Size consistency of a 2-RDM bound: one C–H σ bond and one lone pair of ethanethiol with its C1–H4, C1–H5 and C1–H6 bonds stretched to 1.95 Å, far from a copy

A. Ethanethiol (C₂H₆S, SMILES CCS, with its heavy atoms numbered from the left), with its C1–H4, C1–H5 and C1–H6 bonds stretched from 1.09 to 1.95 Å. We keep 4 electrons in 3 atom-centred combinations of RHF/def2-SVP orbitals, and freeze the other 30. They are 1 = sp(C1→H5), 2 = s(H5), 3 = p(S).

B is a copy of A, with orbitals 4, 5 and 6.

H = Σ h_pq E_pq + ½ Σ (pq|rs)(E_pq E_rs − δ_qr E_ps), where E_pq = a_p†a_q + b_p†b_q, and a and b annihilate up and down electrons. Our bounds are for this finite model, defined by these rounded integrals, with h_pq = h_qp, (pq|rs) = (qp|rs) = (rs|pq) and all others zero. All energies are in millihartree.
h11 = −1134, h22 = −1025, h33 = −1135, h44 = −1134, h55 = −1025, h66 = −1135, h12 = −118, h13 = 21, h23 = −3, h45 = −118, h46 = 21, h56 = −3
(11|11) = 641, (11|22) = 321, (11|33) = 176, (22|22) = 631, (22|33) = 119, (33|33) = 471, (44|44) = 641, (44|55) = 321, (44|66) = 176, (55|55) = 631, (55|66) = 119, (66|66) = 471
(12|12) = 9, (13|13) = 1, (45|45) = 9, (46|46) = 1
(11|12) = −12, (11|13) = 8, (11|23) = −2, (22|12) = −5, (22|13) = 3, (22|23) = −1, (33|12) = −5, (33|23) = −1, (44|45) = −12, (44|46) = 8, (44|56) = −2, (55|45) = −5, (55|46) = 3, (55|56) = −1, (66|45) = −5, (66|56) = −1

A and B are so far apart that they don't interact, but we treat them as one system, with one electron removed, so N = 7. Does the error of a lower bound add over the two, and how cheaply can we bound the energy E of the lowest doublet to within 0.5, using no density matrix that covers a whole molecule? The variational 2-RDM (two-electron reduced density matrix) lower bound, or bootstrap, is a semidefinite program. Its unknowns are the one- and two-body moments (expectation values), and it minimizes ⟨H⟩ under conditions that the true state meets. The moments that it finds, the minimizer, need not be those of any state. They can be taken real, and averaged over spin rotations, the changes of orbitals' signs that leave H unchanged and a common phase of A's orbitals. For an open shell, averaging over rotations makes the program smaller but the bound weaker. We start with the sum rules ⟨N⟩ = 7, ⟨E_pq N⟩ = 7⟨E_pq⟩ and ⟨S²⟩ = ¾, and with ⟨O†O⟩ ≥ 0 for every O that removes two electrons (the P condition), adds two (Q) or moves one (G). At each step we try further conditions, going on to larger ones, up to a limit, if none gains much. We shortlist them by their results, and from that list keep the cheapest that meets the target, or else the cheapest that gains at least two thirds as much as the best.

For orbital 1, say, α1 = a1†a1, β1 = b1†b1, α1′ = 1 − α1, n1 = E11, q1 = n1 − 1, S1 is its spin, and s1 projects on single occupation. A configuration lists the number of electrons in each orbital. The upper bound comes from a trial state, here an equal mixture of the two degenerate lowest doublet eigenvectors, at −6023.71. Its main configurations, with their weights rounded down, are 112111 27.2%, 111112 27.2%, 112201 5.8%, 201112 5.8%, 202111 4.5%, 111202 4.5%. Numbers are computed in floating point unless they are called proved. Proved bounds are rounded outwards. Unproved energies and gains can be off by 1 in their last digit, as we round them so that they add up. Working uses the printed numbers, an expectation value given without working uses the unrounded moments, and a 0 may be a small number rounded.

The best way to share the electrons is A with 3 electrons and spin ½, at −2823.56, and B with 4 electrons and spin 0, at −3200.15, or the reverse. On each alone, P, Q and G leave gaps of 0.37 and 0.00, which add up to 0.37. H has no terms that link A and B, so equally good minimizers can differ in the moments that do, and a difference or violation there may cost no energy.

Step 1. P, Q and G give −6041.17, which leaves a gap of 17.46. We show a few of the moments, rounded, in units of 10⁻³. We mostly pick ones that differ a lot from the trial state's, or that a test below depends on.
moment | meaning | trial state | minimizer
q6 | excess electrons in p(S) of B | 505 | 565
q4q6 | excess electrons in sp(C1→H5) of B times excess electrons in p(S) of B | −5 | −80
q5q6 | excess electrons in s(H5) of B times excess electrons in p(S) of B | −5 | −68
S1·S3 | spin correlation of sp(C1→H5) of A and p(S) of A | −13 | −56
S4·S6 | spin correlation of sp(C1→H5) of B and p(S) of B | −13 | −56
E31 | an electron from sp(C1→H5) of A to p(S) of A | −111 | −193
E64 | an electron from sp(C1→H5) of B to p(S) of B | −111 | −193
Against the trial state, the minimizer changes the terms of H that move no electrons by −30.8. Among the others, it saves most on moving an electron from sp(C1→H5) of A to p(S) of A (−4.5), then an electron from sp(C1→H5) of B to p(S) of B (−4.5).

From the trial state to the minimizer, A's mean number of electrons goes 3.5000 → 3.5000, its variance 0.2500 → 0.0931 and its squared spin 0.3750 → 0.3214. A's energy changes by −8.73, and B's by −8.73.

At each step we separately build a bound on each molecule's own energy, and may reserve a numbered test for one of them, even if other kinds of test promise more. To find the other numbered tests, we scan thousands of simple inequalities at the minimizer, and pick a few that it breaks, favouring short ones with a large estimated gain.

(1) X = q4 + q5 + q6, the electrons in molecule B less 3, takes integer values, so X² ≥ X.
⟨X⟩ = ⟨q4 + q5 + q6⟩ = −4 + (−60) + 565 = 501
⟨X²⟩ = ⟨3 − s4 − s5 − s6 + 2 q4q5 + 2 q4q6 + 2 q5q6⟩ = 3000 − 735 − 753 − 435 + 2(−219) + 2(−80) + 2(−68) = 343
⟨½X(X − 1)⟩ = ½(343) − ½(501) = −79, which is impossible. The trial state gives 0.

(2) Let F be the part of H on molecule B.
Diagonalizing it for each number of electrons and spin that can occur there, and rounding down to eighths, shows that F is at least: (0, 0) 0, (1, ½) −1212.875, (2, 0) −2196.5, (2, 1) −2194.375, (3, ½) −2823.625, (3, 3/2) −2688, (4, 0) −3200.25, (4, 1) −3059.875, (5, ½) −3031.625, (6, 0) −2401.
With X = n4 + n5 + n6 − 4, it follows that F ≥ L = −3200.625 − 377 X. This is a subsystem constraint.
As plain numbers, the minimizer has ⟨F⟩ = −3020.58 and ⟨X⟩ = −0.5, so ⟨F − L⟩ = −3020.58 + 3200.625 + 377(−0.5) = −8.455, which is impossible. The trial state gives 0.27.

Erdahl's T1 condition is ⟨O†O + OO†⟩ ≥ 0 for any sum O of products of three annihilators. The three-body terms cancel. T2 is like T1, but for products of a creator followed by two annihilators. Braces limit O to some orbitals. Three sets in braces give the orbitals for each of O's three factors. Doublet or quartet limits O to that spin. We can ask that a few orbitals have a positive reduced density matrix, with only the electron numbers and spins that the other orbitals can complete. Its higher moments are new unknowns, shared with any other condition on those orbitals.
A condition's cost is its number of Lagrange multipliers: one for an equation or inequality, and r(r + 1)/2 for each spin block with r rows, which makes 2034 for P, Q and G. Its least eigenvalue is that of its matrix at the current minimizer, in the moments' units, with a row for each distinct product of operators. Its gain is the rise in the bound when we add it and solve again. A density matrix has a row for each allowed state. Higher moments are chosen to make the least eigenvalue as large as possible, even where kept conditions share them.
We usually include T1 or T2 on one whole molecule, drawn at random. To search for good orbitals for another condition, we estimate the gains of many choices, solve with up to three of the most promising, and list the best. Other candidates may just take the orbitals of a numbered test. In all we solve with 15 conditions, and list 9.
condition | cost | least eigenvalue | gain
(1) alone | 1 | – | 14.03
(2) alone | 1 | – | 7.56
(1) for every choice of orbitals | 20 | – | 14.12
T1 on {1,2,3} | 37 | −29 | 12.99
T1 on {4,5,6} | 37 | −29 | 12.99
quartet T1 on {1,2,4,5,6} | 55 | −29 | 2.01
density matrix of {1,2,6} | 104 | −0.45 | 0.41
density matrices of {1,2,4}, {1,2,6} and {3,4,5} | 312 | −0.45 | 0.90
T2 on {1,2,3}†{4,5}{4,5,6} | 345 | −39 | 0.42
We keep (1) alone, and the gap falls to 3.43.

Step 2. The unit is now 10⁻⁴.
moment | meaning | trial state | minimizer
q3q5 | excess electrons in p(S) of A times excess electrons in s(H5) of B | −377 | −514
S1·S3 | spin correlation of sp(C1→H5) of A and p(S) of A | −126 | −516
S1·S6 | spin correlation of sp(C1→H5) of A and p(S) of B | 0 | 40
S4·S6 | spin correlation of sp(C1→H5) of B and p(S) of B | −126 | −516
E31 | an electron from sp(C1→H5) of A to p(S) of A | −1113 | −1512

A's mean number of electrons goes 3.5000 → 3.5000, its variance 0.2500 → 0.2500 and its squared spin 0.3750 → 0.3538. A's energy changes by −1.715, and B's by −1.715.

(3) Let T = S1 + S2 + S3, the spin of molecule A, and R = S − T. They must couple to spin ½, so T·S = ½(S² + T² − R²) is 0 if T² = 0, and otherwise has these ranges: T² = ¾, −¼ to ¾; T² = 2, −½ to 1; T² = 15/4, −¾ to 5/4. So T² − T·S ≥ 0.
⟨T·R⟩ = ⟨S1·S4 + S1·S5 + S1·S6 + S2·S4 + S2·S5 + S2·S6 + S3·S4 + S3·S5 + S3·S6⟩ = 21 + 36 + 40 + 36 + 14 + 12 + 40 + 12 + 0 = 211
With T·S = T² + T·R, ⟨T² − T·S⟩ = ⟨−T·R⟩ = −211, which is impossible. The trial state gives 0.

(4) X = q3 + q4 + q5, the electrons in p(S) of A, sp(C1→H5) of B and s(H5) of B less 3, takes integer values, so X² ≥ X.
⟨X⟩ = ⟨q3 + q4 + q5⟩ = 5219 + 184 + (−403) = 5000
⟨X²⟩ = ⟨3 − s3 − s4 − s5 + 2 q3q4 + 2 q3q5 + 2 q4q5⟩ = 30000 − 4779 − 7487 − 7522 + 2(242) + 2(−514) + 2(−2364) = 4940
⟨½X(X − 1)⟩ = ½(4940) − ½(5000) = −30, which is impossible. The trial state gives 14.8. Mixing in 30/44.8 ≈ 67% of the trial state would repair it, so alone it can close at most that much of the gap.

T2′ extends T2 by letting each of its two squares add its own single annihilators, on any of the same orbitals, to O.
We solve with 17 conditions, and list 11.
condition | cost | least eigenvalue | gain
(3) alone | 1 | – | 0.09
(4) alone | 1 | – | 0.09
(3) for every choice of orbitals | 10 | – | 0.09
(1) for every choice of orbitals | 20 | – | 0.09
(4) for every choice of orbitals | 20 | – | 0.09
T2 on {1,2,3}†{1,2}{1,2} | 84 | −38 | 0.08
density matrix of {3,4,5} | 104 | −5.9 | 0.61
quartet T1 | 210 | −36 | 0.31
T1 on {3,4,5,6} | 220 | −64 | 0.91
T2′ on {1,2,3}†{1}{1,2,3} | 252 | −156 | 0.70
T2 on {4,5,6} | 423 | −147 | 0.89
The last addition has cut the gain of (1) for every choice of orbitals from 14.12 to 0.09. We keep the density matrix of {3,4,5}, and the gap falls to 2.82.

Step 3.
moment | meaning | trial state | minimizer
q3 | excess electrons in p(S) of A | 5048 | 6342
S1·S3 | spin correlation of sp(C1→H5) of A and p(S) of A | −126 | −463
S4·S6 | spin correlation of sp(C1→H5) of B and p(S) of B | −126 | −575
E64 | an electron from sp(C1→H5) of B to p(S) of B | −1113 | −1546
E12E31 | electrons from s(H5) of A to sp(C1→H5) of A and from sp(C1→H5) of A to p(S) of A | −1114 | −1665

A's mean number of electrons goes 3.5000 → 3.6180, its variance 0.2500 → 0.2361 and its squared spin 0.3750 → 0.2627. A's energy changes by −46.056, and B's by +43.235.

(5) X = α1 + α2 + α3 − 1 takes integer values, so X(X − 1) ≥ 0.
⟨½X(X − 1)⟩ = ⟨1 − α1 − α2 − α3 + α1α2 + α1α3 + α2α3⟩ = 10000 − 5068 − 4851 − 8171 + 47 + 3917 + 4087 = −39, which is impossible. The trial state gives 0.

(6) This tests the amplitude for moving an electron from s(H5) of A to p(S) of A with the T2 operators u = b2†a1a2, v = b3†a1a2, w = b1†a1a2 and x = b2†a1a3, writing (u,v) for ⟨u†v + vu†⟩.
(u,u) = ⟨α1α2β2′ + α1′α2′β2⟩ = ⟨β2 + α1α2 − α1β2 − α2β2⟩ = 120
(v,v) = ⟨α1α2β3′ + α1′α2′β3⟩ = ⟨β3 + α1α2 − α1β3 − α2β3⟩ = 63
(w,w) = ⟨α1β1′α2 + α1′β1α2′⟩ = ⟨β1 − α1β1 + α1α2 − β1α2⟩ = 105
(x,x) = ⟨α1β2′α3 + α1′β2α3′⟩ = ⟨β2 − α1β2 + α1α3 − β2α3⟩ = 1150
(u,v) = ⟨b3†b2 − b3†b2α1 − b3†b2α2⟩ = 98
(u,w) = ⟨b2†b1 − b2†b1α1 − b2†b1α2⟩ = 46
(u,x) = ⟨a3†a2α1 − a3†a2β2⟩ = 327
(v,w) = ⟨b3†b1 − b3†b1α1 − b3†b1α2⟩ = −33
(v,x) = ⟨−a3†b3†b2a2⟩ = 2
(w,x) = ⟨−a3†b1†b2a2⟩ = −8
For O = 4u − 3v − 2w − x, (O,O) = 16(120) + 9(63) + 4(105) + 1150 − 24(98) − 16(46) − 8(327) + 12(−33) + 6(2) + 4(−8) = −2063, which is impossible. The trial state gives 490.

We solve with 17 conditions, and list 8.
condition | cost | least eigenvalue | gain
(5) alone | 1 | – | 0.02
(6) with any coefficients | 10 | −70 | 0.38
(5) for every choice of orbitals | 20 | – | 0.10
T1 on {1,2,3} | 37 | −55 | 0.77
density matrix of {1,2,6} | 104 | −7.6 | 0.59
T2′ on {2,3}†{1}{1,2,3} | 146 | −172 | 0.49
doublet T1 on {1,2,3}{1,2,3}{2,4,6} | 300 | −126 | 0.73
T2 on {1,2,3,4,6}†{1}{1,2,3} | 380 | −114 | 0.66
We keep T1 on {1,2,3}, and the gap falls to 2.05.

Step 4.
moment | meaning | trial state | minimizer
q2 | excess electrons in s(H5) of A | −374 | −207
q3 | excess electrons in p(S) of A | 5048 | 6753
S4·S6 | spin correlation of sp(C1→H5) of B and p(S) of B | −126 | −680
E64 | an electron from sp(C1→H5) of B to p(S) of B | −1113 | −1558
E65 | an electron from s(H5) of B to p(S) of B | 120 | −83
Against the trial state, the minimizer changes the terms of H that move no electrons by −3.04. Among the others, it saves most on moving an electron from sp(C1→H5) of B to p(S) of B (−2.33), then an electron from sp(C1→H5) of A to s(H5) of A (−0.76).

A's mean number of electrons goes 3.5000 → 3.6716, its variance 0.2500 → 0.2206 and its squared spin 0.3750 → 0.2463. A's energy changes by −65.20, and B's by +63.15.

(7) This tests the amplitude for moving an electron from s(H5) of B to p(S) of B with the T2 operators u = b6†a4a5, v = b5†a4a5, w = b4†a5a6 and x = b6†a5a6.
(u,u) = ⟨α4α5β6′ + α4′α5′β6⟩ = ⟨β6 + α4α5 − α4β6 − α5β6⟩ = 51
(v,v) = ⟨α4α5β5′ + α4′α5′β5⟩ = ⟨β5 + α4α5 − α4β5 − α5β5⟩ = 113
(w,w) = ⟨β4′α5α6 + β4α5′α6′⟩ = ⟨β4 − β4α5 − β4α6 + α5α6⟩ = 1248
(x,x) = ⟨α5α6β6′ + α5′α6′β6⟩ = ⟨β6 + α5α6 − α5β6 − α6β6⟩ = 3539
(u,v) = ⟨b6†b5 − b6†b5α4 − b6†b5α5⟩ = 93
(u,w) = ⟨a6†b6†b4a4⟩ = 20
(u,x) = ⟨−a6†a4α5 + a6†a4β6⟩ = −408
(v,w) = ⟨a6†b5†b4a4⟩ = −308
(v,x) = ⟨a6†b5†b6a4⟩ = 2
(w,x) = ⟨b6†b4 − b6†b4α5 − b6†b4α6⟩ = 324
For O = 8u − 7v − 2w + x, (O,O) = 64(51) + 49(113) + 4(1248) + 3539 − 112(93) − 32(20) + 16(−408) + 28(−308) − 14(2) − 4(324) = −10200, which is impossible. The trial state gives 2110.

(8) X = α1 + α2 + α3 + β6 − 2 takes integer values, so X(X − 1) ≥ 0.
⟨½X(X − 1)⟩ = ⟨3 − 2 α1 − 2 α2 − 2 α3 − 2 β6 + α1α2 + α1α3 + α1β6 + α2α3 + α2β6 + α3β6⟩ = 30000 − 2(5085) − 2(4896) − 2(8376) − 2(6742) + 39 + 4153 + 3425 + 4166 + 3239 + 5140 = −36, which is impossible. The trial state gives 10.8. So alone it can close at most 36/46.8 ≈ 77% of the gap.

(9) Let F be the part of H on molecule A.
Diagonalizing it for each number of electrons and spin that can occur there shows that F is at least: (0, 0) 0, (1, ½) −1212.875, (2, 0) −2196.5, (2, 1) −2194.375, (3, ½) −2823.625, (3, 3/2) −2688, (4, 0) −3200.25, (4, 1) −3059.875, (5, ½) −3031.625, (6, 0) −2401.
With X = n1 + n2 + n3 − 4 and T = S1 + S2 + S3, it follows that F ≥ L = −3200.375 − 228 X + 115 X² + 45 T².
As plain numbers, the minimizer has ⟨F⟩ = −3077.05, ⟨X⟩ = −0.3284, ⟨X²⟩ = 0.3284 and ⟨T²⟩ = 0.2463, so ⟨F − L⟩ = −3077.05 + 3200.375 + 228(−0.3284) − 115(0.3284) − 45(0.2463) ≈ −0.4, which is impossible. The trial state gives 0.15. So alone it can close at most 0.4/0.55 ≈ 73% of the gap.

We solve with 14 conditions, and list 11.
condition | cost | least eigenvalue | gain
(8) alone | 1 | – | 0.04
(9) alone | 1 | – | 0.15
(7) with any coefficients | 10 | −86 | 0.22
T1 on {4,5,6} | 37 | −61 | 0.73
T2 on {4,5,6}†{4}{5,6} | 99 | −75 | 0.35
T2 on {4,5,6}†{5}{4,6} | 99 | −106 | 0.31
quartet T1 | 210 | −65 | 0.16
doublet T1 on {1,5}{4,6}{2,4,5} | 210 | −64 | 0.30
doublet T1 on {1,2,3}{1,2,3}{2,4,6} | 300 | −113 | 0.27
density matrices of {1,2,4}, {1,2,5} and {1,2,6} | 312 | −8.1 | 0.37
T2 on {1,2,3} | 423 | −140 | 0.28
We keep T1 on {4,5,6}, and the gap falls to 1.32.

Step 5.
moment | meaning | trial state | minimizer
q3 | excess electrons in p(S) of A | 5048 | 6016
s3 | p(S) of A singly occupied | 4939 | 3978
s6 | p(S) of B singly occupied | 4939 | 5883
E21 | an electron from sp(C1→H5) of A to s(H5) of A | 8569 | 8536
E54q1 | an electron from sp(C1→H5) of B to s(H5) of B, times excess electrons in sp(C1→H5) of A | 281 | 152

A's mean number of electrons goes 3.5000 → 3.5981, its variance 0.2500 → 0.2404 and its squared spin 0.3750 → 0.3014. A's energy changes by −37.71, and B's by +36.39.

(10) This tests the amplitude for moving an electron from sp(C1→H5) of B to s(H5) of B with the T2 operators u = a5†a1a2, v = a4†a1a2 and w = a4†a2a3.
(u,u) = ⟨α1α2α5′ + α1′α2′α5⟩ = ⟨α5 + α1α2 − α1α5 − α2α5⟩ = 45
(v,v) = ⟨α1α2α4′ + α1′α2′α4⟩ = ⟨α4 + α1α2 − α1α4 − α2α4⟩ = 39
(w,w) = ⟨α2α3α4′ + α2′α3′α4⟩ = ⟨α4 + α2α3 − α2α4 − α3α4⟩ = 2439
(u,v) = ⟨a5†a4 − a5†a4α1 − a5†a4α2⟩ = 57
(u,w) = ⟨a3†a5†a4a1⟩ = −259
(v,w) = ⟨−a3†a1α2 + a3†a1α4⟩ = 73
For O = 10u − 9v + w, (O,O) = 100(45) + 81(39) + 2439 − 180(57) + 20(−259) − 18(73) = −6656, which is impossible. The trial state gives 2559. So alone it can close at most 6656/9215 ≈ 72% of the gap.

(11) Let F be the part of H on molecule B.
Diagonalizing it for each number of electrons and spin that can occur there shows that F is at least: (0, 0) 0, (1, ½) −1212.875, (2, 0) −2196.5, (2, 1) −2194.375, (3, ½) −2823.625, (3, 3/2) −2688, (4, 0) −3200.25, (4, 1) −3059.875, (5, ½) −3031.625, (6, 0) −2401.
With X = n4 + n5 + n6 − 3 and T = S4 + S5 + S6, it follows that F ≥ L = −2857.375 − 458 X + 115 X² + 45 T².
As plain numbers, the minimizer has ⟨F⟩ = −2975.46, ⟨X⟩ = 0.4019, ⟨X²⟩ = 0.4019 and ⟨T²⟩ = 0.4486, so ⟨F − L⟩ = −2975.46 + 2857.375 + 458(0.4019) − 115(0.4019) − 45(0.4486) ≈ −0.42, which is impossible. The trial state gives 0.15. So alone it can close at most 0.42/0.57 ≈ 74% of the gap.

We solve with 28 conditions, and list 12. From a long list like this one we also drop some at random, but never the best of all.
condition | cost | least eigenvalue | gain
(10) alone | 1 | – | 0.01
(11) alone | 1 | – | 0.37
T1 on {1,2,4} | 37 | 27 | 0.00
density matrix of {1,2,6} | 104 | −6.9 | 0.34
T2′ on {2,3}†{1,2}{2,3} | 231 | −87 | 0.28
density matrices of {1,2,4}, {1,2,5}, {1,2,6} and {1,3,4} | 416 | −6.9 | 0.35
T2 on {1,2,3} | 423 | −145 | 0.33
quartet T2 on {4,5,6}†{1,3,4,5}{2,3,4,5} | 465 | −79 | 0.03
T2 on {1,2,3,4,5}†{1,2}{1,3,4} | 1865 | −104 | 0.30
T2′ on {2,3,4,6}†{2,3}{1,2,3,5} | 2040 | −99 | 0.40
T2′ on {1,2,3,6} | 2928 | −210 | 0.57
T2 on {1,2,3,4,5,6}†{1,2}{1,2,3,4,5} | 5559 | −186 | 0.45
We keep T2′ on {2,3,4,6}†{2,3}{1,2,3,5}, and the gap falls to 0.92.

Step 6.
moment | meaning | trial state | minimizer
S1·S3 | spin correlation of sp(C1→H5) of A and p(S) of A | −126 | −175
S4·S6 | spin correlation of sp(C1→H5) of B and p(S) of B | −126 | −179
E31 | an electron from sp(C1→H5) of A to p(S) of A | −1113 | −1221
E54q2 | an electron from sp(C1→H5) of B to s(H5) of B, times excess electrons in s(H5) of A | −323 | −455
E31E54 | electrons from sp(C1→H5) of A to p(S) of A and from sp(C1→H5) of B to s(H5) of B | −955 | −1307

A's mean number of electrons goes 3.5000 → 3.4891, its variance 0.2500 → 0.2499 and its squared spin 0.3750 → 0.3832. A's energy changes by +3.708, and B's by −4.624.

(12) This tests the amplitude for moving an electron from sp(C1→H5) of B to s(H5) of B with the T2 operators u = b5†a1a2, v = b4†a1a2 and w = b4†a2a3.
(u,u) = ⟨α1α2β5′ + α1′α2′β5⟩ = ⟨β5 + α1α2 − α1β5 − α2β5⟩ = 57
(v,v) = ⟨α1α2β4′ + α1′α2′β4⟩ = ⟨β4 + α1α2 − α1β4 − α2β4⟩ = 49
(w,w) = ⟨α2α3β4′ + α2′α3′β4⟩ = ⟨β4 + α2α3 − α2β4 − α3β4⟩ = 2464
(u,v) = ⟨b5†b4 − b5†b4α1 − b5†b4α2⟩ = 57
(u,w) = ⟨a3†b5†b4a1⟩ = −327
(v,w) = ⟨−a3†a1α2 + a3†a1β4⟩ = 18
For O = 8u − 6v + w, (O,O) = 64(57) + 36(49) + 2464 − 96(57) + 16(−327) − 12(18) = −3044, which is impossible. The trial state gives 1347. So alone it can close at most 3044/4391 ≈ 69% of the gap.

We solve with 10 conditions, and list 7.
condition | cost | least eigenvalue | gain
(12) alone | 1 | – | 0.01
T2 on {1,2,3} | 423 | −2.6 | 0.01
density matrix of {1,2,4,6} | 846 | −0.56 | 0.19
quartet T2 on {4,5,6}†{1,3,4,5,6}{2,3,4,5,6} | 1035 | −45 | 0.04
density matrices of {1,2,4,5} and {1,2,4,6} | 1692 | −1.2 | 0.25
T2′ on {3,4,6}†{4,6}{2,3,4,5,6} | 1942 | −33 | 0.19
all of T1 | 2695 | −34 | 0.16
We keep the density matrix of {1,2,4,6}, and the gap falls to 0.73.

We stop here, at our limit of six steps.

In place of our additions, the density matrices of {1,2,3} and {4,5,6} would treat each molecule exactly, cost 208 and leave 0.00. Since H conserves A's number of electrons, we could also fix it with further sum rules, and take the least of the bounds for all possible numbers. For those nearest the trial state's, P, Q and G alone then give −5228.03 for 2, −6024.10 for 3, −6024.10 for 4 and −5228.03 for 5.

Our six additions cost 3065, and fall short of the target. Leaving out each addition in turn would lose 0.18, 0.40, 0.20, 0.45, 0.09 and 0.19. For comparison, P, Q and G would leave 1.59 with all of T1 at a cost of 2695, or 14.26 with all of T2′ at a cost of 30201.

For the member of the multiplet with Sz = S, which S₊ annihilates, instead of the average over rotations, P, Q and G alone would cost 5772 and leave an energy gap of 14.44.

For the conditions that we kept, the Lagrange multipliers write H as a constant plus terms with nonnegative expectation values (a sum-of-squares certificate, too long to print). Rounding them and the trial state, checking in exact arithmetic and rounding the result outwards proves −6024.45 ≤ E ≤ −6023.70.
Evaluating the certificate in the trial state shows where the remaining gap is, rounded so as to add up: 0.02 in P, 0.05 in Q, 0.32 in G, 0.03 in the density matrix of {3,4,5}, 0.08 in T1 on {1,2,3}, 0.09 in T1 on {4,5,6}, 0.09 in T2′ on {2,3,4,6}†{2,3}{1,2,3,5} and 0.05 in the density matrix of {1,2,4,6}. The other condition has under 0.01.